Temple's bound with a proved gap for a 12-site piece of the triangular lattice in the Hubbard model

The sites, with one orbital each, lie on a triangular grid:

   1   2   3
 4   5   6   7   8
   9      10  11
    12

The 20 nearest-neighbour bonds are 1–2–3, 4–5–6–7–8, 10–11, 1–4, 1–5, 2–5, 2–6, 3–6, 3–7, 4–9, 5–9, 6–10, 7–10, 7–11, 8–11 and 9–12. The Hamiltonian is H = −t Σ hᵢⱼ + U Σ nᵢ↑nᵢ↓, where hᵢⱼ = Σσ (c†ᵢσ cⱼσ + h.c.) hops along a bond. Here t = 1 and U = 4, so energies are in units of t.

With six electrons and total spin 0, this finite lattice model has 15,730 multiplets, with energies E₀ ≤ E₁ ≤ …. We bound E₀ from both sides, using only products of the Hamiltonian with vectors.

Bounds are rounded outwards: lower ones (including Temple's ρ) down, and upper ones (the mean energies) up. Differences and percentages come from the printed numbers.

Temple's inequality says that a state with mean energy m and variance σ² gives E₀ ≥ m − σ²/(ρ − m), provided that m < ρ ≤ E₁. It follows from ⟨(H − E₀)(H − ρ)⟩ ≥ 0. A Ritz value for E₁ is an upper bound, so it can't serve as ρ. But the repulsion is positive, so no level Eⱼ falls as U grows, and at U = 0 all are known. The one-electron levels are −3.7918, −2.8037, −1.5301, −0.7406, −0.2152, 0.2721, 0.5398, 1, 1.5395, 1.6055, 2 and 2.1244. Listing their occupations from the lowest up, the free singlets begin:

level | occupations | energy
E₀ | 222 | −16.2512
E₁ | 2211 | −15.4617
E₂ | 22101 | −14.9363
E₃ | 2202 | −14.6722
E₄ | 221001 | −14.4490
E₅ | 2121 | −14.1881
E₆ | 2210001 | −14.1813
E₇ | 22011 | −14.1468
E₈ | 22100001 | −13.7211
E₉ | 21201 | −13.6627

The free E₁ gives ρ = −15.462, but at U = 4 the best trial state has m = −14.0575165, which is above it. So start from E₉ ≥ −13.663 and raise U in steps, with the start and the steps planned from the numerical low spectrum up to the final U. Eⱼ ≥ x means that at most j levels lie below x, so finding i of them in a window under x leaves at most j − i below the window, there and at all larger U. Residuals verify each value to 10⁻⁴ (0.6 s in all, without the planning).

U | known | eigenvalues found below that | conclusion
0.05 | E₉ ≥ −13.663 | −13.6759 | E₈ ≥ −13.676
0.6 | E₈ ≥ −13.676 | −13.7148, −13.7270, −13.74691 | E₅ ≥ −13.748
0.9 | E₅ ≥ −13.748 | −13.7594 | E₄ ≥ −13.760
1.3 | E₄ ≥ −13.760 | −13.7701 | E₃ ≥ −13.771
1.75 | E₃ ≥ −13.771 | −13.7767 | E₂ ≥ −13.777
2.7 | E₂ ≥ −13.777 | −13.782904 | E₁ ≥ −13.784

So ρ = −13.784 is valid at U = 4, whereas such a chain from E₅ or E₈ is estimated to end near −14.26 or −13.88. The trial states are Lanczos vectors grown from the free ground singlet, which has Σ⟨nᵢ↑nᵢ↓⟩ = 0.0297 + 0.0982 + 0.0580 + 0.0782 + 0.0881 + 0.0853 + 0.0995 + 0.0390 + 0.0958 + 0.0340 + 0.0924 + 0.0089 = 0.8071, and so m ≈ −16.2512 + 4×0.8071. The tridiagonal matrix begins with −13.02, −4.05, 1.50, 0.53, 5.15 on its diagonal and 2.93, 4.13, 6.82, 8.54 beside it. Lehmann's bound is Temple's for the vector of the same Krylov space that makes it highest. Widths are shares of the 1.03 that m gains in all.

Lanczos steps | m ≥ E₀ | σ² | ρ − m | Temple | width | Lehmann | width
0 | −13.023 | 8.57 | −0.761 | no bound | – | no bound | –
1 | −13.8932 | 1.386 | 0.1092 | −26.6 | 1234% | −25.8 | 1156%
2 | −13.9919 | 0.3238 | 0.2079 | −15.55 | 151% | −15.25 | 122%
3 | −14.020 | 0.184 | 0.236 | −14.80 | 76% | −14.49 | 46%
4 | −14.034 | 0.0896 | 0.250 | −14.40 | 36% | −14.23 | 19%
6 | −14.050 | 0.0293 | 0.266 | −14.17 | 12% | −14.101 | 5.0%
8 | −14.055 | 0.0108 | 0.271 | −14.095 | 3.9% | −14.072 | 1.7%
10 | −14.0567 | 0.00314 | 0.2727 | −14.069 | 1.2% | −14.0615 | 0.47%
12 | −14.05726 | 0.00119 | 0.27326 | −14.0617 | 0.43% | −14.0589 | 0.16%
15 | −14.05748 | 0.000193 | 0.27348 | −14.05819 | 0.069% | −14.05779 | 0.030%
20 | −14.0575165 | 0.0000043 | 0.2735165 | −14.057533 | 0.0016% | −14.057525 | 0.00083%

Taking E₀ ≈ −14.0575165, after four steps the upper bound is off by 0.024 and Temple's by 0.34. The inequality allows the admixed states to sit at ρ, 0.274 above E₀, while their typical excitation energy σ²/(m − E₀) is 0.0896/0.024 ≈ 3.7. The numerical E₁ ≈ −13.262 in place of ρ would narrow Temple's last bracket by a factor of 2.91. Temple's last bound is −14.057533, and Lehmann's best gives −14.057525 ≤ E₀ ≤ −14.0575165. This singlet is nondegenerate, with the next at least 0.2735165 higher.